Inner projections for two electrons on a 4-sphere, with screened Coulomb repulsion

Two electrons on the surface of a 4-sphere in ℝ⁵ have H = −½(∇₁² + ∇₂²) + V, with V = 5/(r + r³) along the chord r, for unit radius. E is the second level of symmetry ³Pᵉ, whose states are functions of r times x₁y₂ − x₂y₁.

Bounds are rounded outwards (lower ones down, upper ones up). Gaps come from the printed numbers.

Write the state as f(r) times the free state with orbital momenta 1 and 1. On f, H = 4 + K + V, and means ⟨…⟩ have the weight r⁵(4 − r²)² on [0, 2]. Here Krᵏ = ¼k(k + 10) rᵏ − k(k + 4) rᵏ⁻², so Kr = −5/r + (11/4)r and Kr² = −12 + 6r². Its levels are 0, 6, 14, 24, … ⟨Krᵏ⟩ = 0 and ⟨r⟩ = 320/231 give ⟨r⁻¹⟩ = 16/21, ⟨r²⟩ = 2, ⟨r³⟩ = 1280/429, ⟨r⁴⟩ = 32/7, ⟨r⁵⟩ = 1024/143, ⟨r⁶⟩ = 80/7 and ⟨r⁷⟩ = 4096/221.

Schwarz's inequality gives V ≥ |g⟩⟨g|/⟨g²/V⟩ for any g. Choosing g = (K − ε)f makes this weaker repulsion solvable: it lifts as many of K's levels above ε as the quadratic form G = ⟨fg⟩ + ⟨g²/V⟩ has negative directions. Try f = 1 − (1/2)r², with Kf = 6 − 3r² and 1/V = (r + r³)/5:
⟨f²⟩ = ⟨1 − r² + (1/4)r⁴⟩ = 1 − 2 + 8/7 = 1/7
⟨(r + r³)f²⟩ = ⟨r − (3/4)r⁵ + (1/4)r⁷⟩ = 320/231 − 768/143 + 1024/221 = 3008/4641.
So G = (3008/23205)(ε − 6)² − (1/7)(ε − 6), negative from 6.000 to 7.102. Hence E − 4 ≥ 7.102.

At ε = 7.836, one of two levels must be lifted:
f = 1 + 9.54r − 6.96r²
g = −47.7/r + 75.684 − 48.52044r + 12.77856r²
⟨fg⟩ ≈ ⟨−47.7/r − 379.374 + 1005.497r − 976.8671r² + 459.6097r³ − 88.93878r⁴⟩ ≈ −11.8024
⟨g²/V⟩ ≈ ⟨455.058/r − 1444.051 + 2526.442r − 3156.754r² + 2929.083r³ − 1960.712r⁴ + 890.358r⁵ − 248.0085r⁶ + 32.65832r⁷⟩ ≈ 11.8000.
G ≈ −0.0024 < 0, so E − 4 ≥ 7.836. Bazley's projection on 2, 3, 4, 8 and 16 of K's eigenfunctions gives 7.389, 7.776, 7.852, 7.87892 and 7.879791.

Building f from the first n of 1, r, r², …, with Rayleigh–Ritz in the same, encloses E − 4. Gaps are relative to V's shift of this level, about 1.88.
n | lower | upper | gap | time
3 | 7.836 | 7.887 | 2.7% | 20 ms
4 | 7.8788 | 7.8800 | 0.064% | 20 ms
6 | 7.87982650 | 7.87982691 | 2.2×10⁻⁵% | 20 ms
8 | 7.879826830 | 7.879826891 | 3.2×10⁻⁶% | 40 ms
So 11.879826830 ≤ E ≤ 11.879826891.